Lower bounds from spin-reflection positivity for a C₁₂H₁₂ hydrocarbon with one hexagon in the Pariser–Parr–Pople model

The molecule is C₁₂H₁₂, with the SMILES C=CC=C1C=CC(=C)C(C=C)=C1. Its 12 carbons, numbered in that order, have one π orbital each, and the 12 bonds are 1–2–…–8, 9–10–11, 4–12, 7–9 and 9–12. The Hamiltonian is H = −Σ tᵢⱼhᵢⱼ + U Σ nᵢ↑nᵢ↓ + Σ Vᵢⱼ(nᵢ − 1)(nⱼ − 1), where hᵢⱼ = Σσ (c†ᵢσ cⱼσ + h.c.) hops along a bond. The hopping tᵢⱼ is 2.2 eV on 2–3, 4–5, 4–12, 6–7, 7–9 and 9–10, and 2.6 eV on the other bonds, with U = 11.26 eV. The geometry is idealized as flat, with bonds of 1.4 Å, regular rings, radial bonds from the rings and 120° angles in the chains; 1–2–3–4, 2–3–4–12 and 7–9–10–11 are trans. The last sum has each pair of atoms once. At r Å apart, Vᵢⱼ is Ohno's form U/√(1 + (Ur/14.4)²) rounded to 0.01 eV, which at the shortest distances gives 7.59 eV at 1.40 Å, 5.25 eV at 2.425 Å and 4.68 eV at 2.80 Å.

E(M) is the lowest energy of this finite lattice model with 12 π electrons and Sᶻ = M, that is, with total spin at least M. We certify these energies and the spin gap.

Bounds are rounded outwards (lower ones down, upper ones up), unless marked ≈. Differences and percentages come from the printed numbers, and errors marked < are rounded up.

Atoms 1, 3, 5, 7, 10 and 12 form one sublattice, against six in the other, and we start from half the difference, M = 0. Exchange particles and holes for the down spins, with a sign on one sublattice. A state becomes a 924×924 matrix W, indexed by the occupations a of six up electrons and b of six down holes. H acts as L(W) = TW + WT + D∘W, where T is the spinless hopping, ∘ multiplies entries, and D(a, b) = ½Σᵢⱼ Vᵢⱼ(aᵢ − bᵢ)(aⱼ − bⱼ) with Vᵢᵢ = 11.26 eV. Moving one electron from atom 1 to 2 costs D = 11.26 − 7.59 = 3.67 eV. The matrix V has no eigenvalue below 1.65 eV, so the cross term −a·Vb is minus a Gram matrix.

Replacing a Hermitian W by |W| can't raise that term and changes no other, so some lowest state has W₀ ⪰ 0 (Lieb). If W ≻ 0 and L(W) ⪰ eW, then E(0) tr(W₀W) = tr(W₀L(W)) ≥ e tr(W₀W). This matrix form of Barta's bound needs only 924×924 factorizations for 853,776 amplitudes. The Hückel levels are ±5.395, ±4.132, ±3.370, ±2.752, ±1.981 and ±0.754 eV. W = 1 has L(W) = 2T, so the lowest six give e ≈ 2×(−18.384) = −36.768 eV. The best determinant found gives −24.54776 eV and a converged Lanczos vector −26.40994 eV. Errors below are measured from the latter, as shares of the correlation energy between the two, 1.86218 eV.

The matrix exp(−βT) is a projected spin-density-wave state, and multiplying its entries by exp(−gD), a Jastrow factor, keeps it positive (β and g are in 1/eV). With tr W² = 1 and δ = 10⁻⁷ added to the diagonal, the largest e and the Rayleigh quotient bracket E(0) (a dash is below −100):

β | g = 0 | g = 0.02 | g = 0.05 | g = 0.07 | g = 0.1
0.3 | [−35.2, −23.5] | [−28.9, −23.1] | [−28.4, −22.5] | [−28.7, −21.9] | [−29.3, −20.8]
0.5 | [–, −25.0] | [−73, −25.3] | [−29.8, −25.42] | [−27.35, −25.2] | [−28.1, −24.7]
0.7 | [–, −24.9] | [–, −25.52] | [−46, −25.99] | [−29.7, −26.07] | [−28.2, −25.89]
1.5 | [–, −24.3] | [–, −25.1] | [−75, −25.86] | [−56, −26.14] | [−44, −26.23]
3 | [–, −24.0] | [–, −24.8] | [–, −25.71] | [–, −26.02] | [–, −26.15]
10 | [–, −24.0] | [–, −24.8] | [–, −25.69] | [–, −26.00] | [–, −26.14]

The best lower bound here, at β = 0.5 and g = 0.07, errs by 50%, and the best upper bound, at β = 1.5 and g = 0.1, by 9.7%. The latter state's own lower bound is worse than that of W = 1. Lanczos vectors grown from W = 1 needn't be positive, so δ is tuned for their lower bounds.

steps | least eigenvalue of W | δ | E(0) ≥ | error | E(0) ≤ | error
4 | −0.04 | 0.1 | −31.53 | 275% | −20.252 | 331%
8 | −0.01 | 0.1 | −27.86 | 78% | −25.711 | 38%
12 | −0.005 | 0.03 | −29.89 | 187% | −26.364 | 2.5%
16 | −7×10⁻⁴ | 0.01 | −29.20 | 150% | −26.4064 | 0.19%
24 | −3×10⁻⁵ | 3×10⁻⁴ | −26.95 | 29% | −26.40993 | 0.00054%
32 | −3×10⁻⁶ | 3×10⁻⁵ | −26.421 | 0.59% | −26.40994 | <0.0006%

After 87 Lanczos steps, W's eigenvalues begin 0.896, 0.277, 0.165, 0.152 and 0.132, and 18 of the 924 are below 10⁻⁷. With δ = 10⁻⁹ it proves −26.40995 ≤ E(0) ≤ −26.40994 eV, in 7.4 s. Other sectors go the same way.

M | size of W | free electrons | E(M) ≥ | E(M) ≤ | E(M) − E(M − 1)
0 | 924 | −36.768 | −26.4100 | −26.4099 | –
1 | 792 | −35.260 | −25.1941 | −25.1940 | [1.2158, 1.2160]
2 | 495 | −31.298 | −22.0444 | −22.0443 | [3.1496, 3.1498]
3 | 220 | −25.794 | −17.8636 | −17.8635 | [4.1807, 4.1809]
4 | 66 | −19.054 | −13.0885 | −13.0884 | [4.7750, 4.7752]
5 | 12 | −10.790 | −7.1424 | −7.1423 | [5.9460, 5.9462]
6 | 1 | 0.000 | 0.0000 | 0.0000 | [7.1423, 7.1424]

So the ground state is a singlet, and the lowest state of higher spin is 1.2158 to 1.2160 eV above it, against 1.508 eV for free electrons.